Lowest level of a polyomino of 14 squares with repulsive, free and hard walls

· A B · · ·
· C D E · ·
· F G H I J
· K L · · ·
M N · · · ·

In the union of these 14 unit squares, a particle has the energy ∫|∇ψ|² + ∮αψ², so that ∂ψ/∂n + αψ = 0 on the boundary. Here α = ∞ (hard, ψ = 0) along the top of M and the top of E; α = 0 (free, or Neumann) along the bottom of MN, the left of ACFK and the right of E; and α = 0.5 on every other wall. Bound the lowest eigenvalue λ, in the continuum. Which shared edges matter most to the lower bound?

Bounds are rounded outwards (lower ones down, upper ones up). Gaps and losses come from the printed bounds.

Along a straight run of squares, the energy per unit probability is at least the lowest level of an interval with the same length and end coefficients.

direction | runs | length | α at the ends | level ≥
along x | AB, KL | 2 | 0, 0.5 | 0.185
along x | CDE | 3 | 0, 0 | 0
along x | FGHIJ | 5 | 0, 0.5 | 0.052
along x | MN | 2 | 0.5, 0.5 | 0.426
along y | ACFKN | 5 | 0, 0.5 | 0.052
along y | BDGL | 4 | 0.5, 0.5 | 0.185
along y | EH | 2 | 0.5, ∞ | 1.028
along y | I, J | 1 | 0.5, 0.5 | 0.921
along y | M | 1 | 0, ∞ | 2.467

No square's two runs are cheaper than C's, so slicing gives λ ≥ 0.052.

From above, try a piecewise bilinear ψ with these corner values:

 · 13 10  7  ·  ·  ·
 · 19 15  0  0  ·  ·
 · 20 17 11  6  3  2
 · 15 14 11  6  3  2
 0  0  8  8  ·  ·  ·
 1  3  2  ·  ·  ·  ·

Summed over A to N, ∫|∇ψ|² = (256 + 636 + 88 + 996 + 496 + 124 + 144 + 150 + 54 + 6 + 816 + 144 + 34 + 168)/6 = 2056/3 and ∫ψ² = (7438 + 2586 + 11386 + 4638 + 892 + 9862 + 6390 + 2676 + 756 + 228 + 3468 + 3852 + 52 + 444)/36 = 13667/9. The integral of ψ² is 1616/3 where α = 0.5. So λ ≤ 8592/13667 ≤ 0.6287.

Hersch's method gives each shared edge its own number p, and adds p∫ψ² over that edge to the energy on one side and −p∫ψ² on the other, which changes nothing in total. Each square then separates into intervals with these Robin coefficients at their ends (α at walls), and λ is at least the lowest square's level. The table gives each interval's two coefficients and its ground state, with rounded constants and coordinates measured within the square, and adds up the exact levels, each rounded down.

square | x ends: ground state | y ends: ground state | level ≥
A | (0, 0.26): cos(0.489x) | (−0.19, 0.5): cos(0.441y + 0.41) | 0.238 + 0.194 = 0.432
B | (−0.26, 0.5): sin(0.319(1−x) + 0.57) | (−0.08, 0.5): cos(0.577y + 0.14) | 0.101 + 0.332 = 0.433
C | (0, 0.25): cos(0.480x) | (0.02, 0.19): cos(0.447y − 0.045) | 0.230 + 0.199 = 0.429
D | (−0.25, 1.12): sin(0.674(1−x) + 0.54) | (−0.1, 0.08): cosh(0.168(1−y) + 0.52) | 0.454 − 0.029 = 0.425
E | (−1.12, 0): cosh(1.30(1−x)) | (−0.16, ∞): sin(1.46(1−y)) | −1.690 + 2.136 = 0.446
F | (0, 0.24): cos(0.471x) | (0.25, −0.02): cos(0.457y − 0.50) | 0.221 + 0.208 = 0.429
G | (−0.24, 0.51): cos(0.368x + 0.58) | (0.21, 0.1): cos(0.547y − 0.37) | 0.135 + 0.299 = 0.434
H | (−0.51, 0.68): sinh(0.409(1−x) + 0.70) | (0.5, 0.16): cos(0.776y − 0.57) | −0.168 + 0.601 = 0.433
I | (−0.68, 0.64): cosh(0.694(1−x) + 1.6) | (0.5, 0.5): cos(0.960y − 0.48) | −0.482 + 0.921 = 0.439
J | (−0.64, 0.5): cosh(0.694(1−x) + 0.91) | (0.5, 0.5): cos(0.960y − 0.48) | −0.482 + 0.921 = 0.439
K | (0, 0.14): cos(0.366x) | (0.8, −0.25): cos(0.543y − 0.97) | 0.133 + 0.294 = 0.427
L | (−0.14, 0.5): cos(0.508x + 0.27) | (0.5, −0.21): cos(0.411y − 0.88) | 0.258 + 0.168 = 0.426
M | (0.5, −1.35): cosh(1.43x + 0.37) | (0, ∞): cos(πy/2) | −2.037 + 2.467 = 0.430
N | (1.35, 0.5): cos(1.22x − 0.83) | (0, −0.8): cosh(1.03y) | 1.495 − 1.066 = 0.429

Hence λ ≥ 0.425, set by D. Subdividing tightens this. Each row below uses the optimal p on its grid for the lower bound, and Rayleigh–Ritz with piecewise biquadratic functions for the upper one. Graded parts grow as 1:3:5:… from both ends.

parts per side | numbers p | functions | lower | upper | gap/upper | time
1 | 17 | 73 | 0.431 | 0.542 | 20% | 6 ms
2 equal | 90 | 259 | 0.450 | 0.525 | 14% | 10 ms
4 graded | 404 | 967 | 0.473 | 0.509 | 7.1% | 30 ms
8 graded | 1704 | 3727 | 0.487 | 0.502 | 3.0% | 0.1 s
16 graded | 6992 | 14623 | 0.4933 | 0.4995 | 1.2% | 0.5 s

The undivided squares give 0.4312 with optimal p. Here one edge at a time is held at p = 0, a plain Neumann cut, and the others are re-optimized.

edge | size of its best p | λ ≥ | loss
K–N | 0.80 | 0.3484 | 0.0828
M–N | 1.35 | 0.3600 | 0.0712
D–E | 1.12 | 0.3630 | 0.0682
G–H | 0.52 | 0.3998 | 0.0314
H–I | 0.69 | 0.4073 | 0.0239
F–K | 0.25 | 0.4102 | 0.0210
A–C | 0.19 | 0.4163 | 0.0149
C–D | 0.25 | 0.4169 | 0.0143
A–B | 0.26 | 0.4175 | 0.0137
F–G | 0.24 | 0.4187 | 0.0125
G–L | 0.21 | 0.4235 | 0.0077
I–J | 0.65 | 0.4248 | 0.0064
K–L | 0.14 | 0.4280 | 0.0032
E–H | 0.17 | 0.4293 | 0.0019

No other edge costs more than the last row. The largest p, 1.35 at M–N, isn't the most needed: its two squares hold 2.2% of the best trial state, and those of K–N hold 10%.